Positive operators on three qubits: is AB + BA ≥ 0?

X, Y, Z are Pauli matrices, and a string is a product of them. Show that A and B are nonnegative, and decide whether AB + BA ≥ 0, as it would be for numbers.
  (a) A = 4 − X₁X₂ + 2Z₂ − X₃; B = 6 − 4X₂X₃ + Z₂X₃ + 3Y₁Y₃
  (b) A = 6 + X₁X₂ + Z₂ + 4X₃; B = 6 + 4X₂X₃ + 3Z₂X₃ − Y₁Y₃
  (c) A = 9 − 4X₁X₂ − 3Z₂ + 3X₃; B = 7 − 4X₂X₃ + 4Z₂X₃ − Y₁Y₃
  (d) A = 5 + X₁X₂ − 2Z₂ + X₃; B = 2 − X₂X₃ − Z₂X₃ − Y₁Y₃

Bounds are rounded outwards (lower ones down, upper ones up).

(a) A sum Σ aP of mutually anticommuting strings squares to Σ a², so it is at least −√(Σ a²). Splitting the terms into such groups,
  −X₁X₂ + 2Z₂ ≥ −√(1 + 4) = −√5
  −X₃ ≥ −1
and A ≥ 3 − √5 ≥ 0.76. Likewise
  −4X₂X₃ + Z₂X₃ + 3Y₁Y₃ ≥ −√(16 + 1 + 9) = −√26
and B ≥ 6 − √26 ≥ 0.90. If A and B commuted, that would settle it. But AB − BA = 2iX₁Y₂X₃ − 6iZ₁X₂Y₃ − 16iY₂X₃ − 6iY₁Z₃.

Anticommuting pairs drop out of the symmetric product: AB + BA = 48 + 8X₁X₃ − 12X₁X₂ − 8X₃ + 12Y₁Z₂Y₃ + 22Z₂ + 8X₂ − 32X₂X₃ + 8Z₂X₃ + 24Y₁Y₃. The question is whether M = AB + BA = 48 + 2H is nonnegative, where H = 4X₁X₃ − 6X₁X₂ − 4X₃ + 6Y₁Z₂Y₃ + 11Z₂ + 4X₂ − 16X₂X₃ + 4Z₂X₃ + 12Y₁Y₃.

Take the state (unnormalized, with Z = 1 on ↑):
  |↑↑↑⟩ + 2|↑↓↑⟩ + 5|↑↓↓⟩ − |↓↑↓⟩ − 5|↓↓↑⟩ − 2|↓↓↓⟩ on sites 1, 2 and 3, with ⟨X₂⟩ = 2/15, ⟨Z₂⟩ = −14/15, ⟨X₃⟩ = 2/3, ⟨X₁X₂⟩ = −1/3, ⟨X₁X₃⟩ = −1, ⟨Y₁Y₃⟩ = ⟨Z₂X₃⟩ = −2/3, ⟨X₂X₃⟩ = 1/3, ⟨Y₁Z₂Y₃⟩ = 11/15
This gives ⟨H⟩ = 4·(−1) − 6·(−1/3) − 4·(2/3) + 6·(11/15) + 11·(−14/15) + 4·(2/15) − 16·(1/3) + 4·(−2/3) + 12·(−2/3) = −26. Then ⟨M⟩ = 48 + 2·(−26) = −4, so the inequality is false. M's least eigenvalue (uncertified) is about −4.151.

(b) Grouping the terms,
  X₁X₂ + Z₂ ≥ −√(1 + 1) = −√2
  4X₃ ≥ −4
and A ≥ 2 − √2 ≥ 0.58. Likewise
  4X₂X₃ + 3Z₂X₃ − Y₁Y₃ ≥ −√(16 + 9 + 1) = −√26
and B ≥ 6 − √26 ≥ 0.90. But AB − BA = −6iX₁Y₂X₃ − 2iZ₁X₂Y₃ + 8iY₂X₃ − 8iY₁Z₃.

Now AB + BA = 72 + 8X₁X₃ + 12X₁X₂ + 54X₃ − 2Y₁Z₂Y₃ + 36Z₂ + 32X₂ + 48X₂X₃ + 36Z₂X₃ − 12Y₁Y₃. The question is whether M = AB + BA = 72 + 2H is nonnegative, where H = 4X₁X₃ + 6X₁X₂ + 27X₃ − Y₁Z₂Y₃ + 18Z₂ + 16X₂ + 24X₂X₃ + 18Z₂X₃ − 6Y₁Y₃.

Take the state:
  3|↑↑↑⟩ − 3|↑↑↓⟩ + 3|↑↓↑⟩ − 4|↑↓↓⟩ − 3|↓↑↑⟩ + 3|↓↑↓⟩ − 4|↓↓↑⟩ + 3|↓↓↓⟩ on sites 1, 2 and 3, with ⟨X₂⟩ = 42/43, ⟨Z₂⟩ = ⟨Y₁Z₂Y₃⟩ = −7/43, ⟨X₃⟩ = ⟨X₁X₂⟩ = ⟨X₂X₃⟩ = −42/43, ⟨X₁X₃⟩ = 1, ⟨Y₁Y₃⟩ = 7/43, ⟨Z₂X₃⟩ = 6/43
This gives ⟨H⟩ = 4 + 6·(−42/43) + 27·(−42/43) + 7/43 + 18·(−7/43) + 16·(42/43) + 24·(−42/43) + 18·(6/43) − 6·(7/43) = −1603/43 ≤ −37.2790. Then ⟨M⟩ = 72 + 2·(−1603/43) = −110/43 ≤ −2.5581, so the inequality is false. M's least eigenvalue is about −2.785.

(c) Grouping the terms,
  −4X₁X₂ − 3Z₂ ≥ −√(16 + 9) = −5
  3X₃ ≥ −3
and A ≥ 1. Likewise
  −4X₂X₃ + 4Z₂X₃ − Y₁Y₃ ≥ −√(16 + 16 + 1) = −√33
and B ≥ 7 − √33 ≥ 1.25. But AB − BA = 32iX₁Y₂X₃ + 8iZ₁X₂Y₃ + 24iY₂X₃ − 6iY₁Z₃.

Now AB + BA = 126 + 32X₁X₃ − 56X₁X₂ + 18X₃ + 6Y₁Z₂Y₃ − 18Z₂ − 24X₂ − 72X₂X₃ + 72Z₂X₃ − 18Y₁Y₃. The question is whether M = AB + BA = 126 + 2H is nonnegative, where H = 16X₁X₃ − 28X₁X₂ + 9X₃ + 3Y₁Z₂Y₃ − 9Z₂ − 12X₂ − 36X₂X₃ + 36Z₂X₃ − 9Y₁Y₃.

Take the state:
  7|↑↑↑⟩ − 6|↑↑↓⟩ + |↑↓↑⟩ + 6|↓↑↑⟩ − 7|↓↑↓⟩ − |↓↓↓⟩ on sites 1, 2 and 3, with ⟨X₂⟩ = ⟨Y₁Y₃⟩ = 7/43, ⟨Z₂⟩ = 42/43, ⟨X₃⟩ = ⟨Z₂X₃⟩ = −42/43, ⟨X₁X₂⟩ = ⟨Y₁Z₂Y₃⟩ = 6/43, ⟨X₁X₃⟩ = −1, ⟨X₂X₃⟩ = −6/43
This gives ⟨H⟩ = 16·(−1) − 28·(6/43) + 9·(−42/43) + 3·(6/43) − 9·(42/43) − 12·(7/43) − 36·(−6/43) + 36·(−42/43) − 9·(7/43) = −3037/43 ≤ −70.6279. Then ⟨M⟩ = 126 + 2·(−3037/43) = −656/43 ≤ −15.2558, so the inequality is false. M's least eigenvalue is about −15.371.

(d) Grouping the terms,
  X₁X₂ − 2Z₂ ≥ −√(1 + 4) = −√5
  X₃ ≥ −1
and A ≥ 4 − √5 ≥ 1.76. Likewise
  −X₂X₃ − Z₂X₃ − Y₁Y₃ ≥ −√(1 + 1 + 1) = −√3
and B ≥ 2 − √3 ≥ 0.26. But AB − BA = 2iX₁Y₂X₃ − 2iZ₁X₂Y₃ + 4iY₂X₃ − 2iY₁Z₃.

Now AB + BA = 20 − 2X₁X₃ + 4X₁X₂ + 8X₃ + 4Y₁Z₂Y₃ − 10Z₂ − 2X₂ − 10X₂X₃ − 10Z₂X₃ − 10Y₁Y₃. The question is whether M = AB + BA = 20 + 2H is nonnegative, where H = −X₁X₃ + 2X₁X₂ + 4X₃ + 2Y₁Z₂Y₃ − 5Z₂ − X₂ − 5X₂X₃ − 5Z₂X₃ − 5Y₁Y₃.

Take the state:
  3|↑↑↑⟩ − 2|↑↑↓⟩ − 3|↑↓↑⟩ + 2|↑↓↓⟩ + 2|↓↑↑⟩ − 3|↓↑↓⟩ − 2|↓↓↑⟩ + 3|↓↓↓⟩ on sites 1, 2 and 3, with ⟨X₂⟩ = ⟨X₁X₃⟩ = −1, ⟨Z₂⟩ = ⟨Z₂X₃⟩ = ⟨Y₁Z₂Y₃⟩ = 0, ⟨X₃⟩ = ⟨X₁X₂⟩ = −12/13, ⟨Y₁Y₃⟩ = 5/13, ⟨X₂X₃⟩ = 12/13
This gives ⟨H⟩ = 1 + 2·(−12/13) + 4·(−12/13) + 1 − 5·(12/13) − 5·(5/13) = −131/13 ≤ −10.0769. Then ⟨M⟩ = 20 + 2·(−131/13) = −2/13 ≤ −0.1538, so the inequality is false. M's least eigenvalue is about −0.195.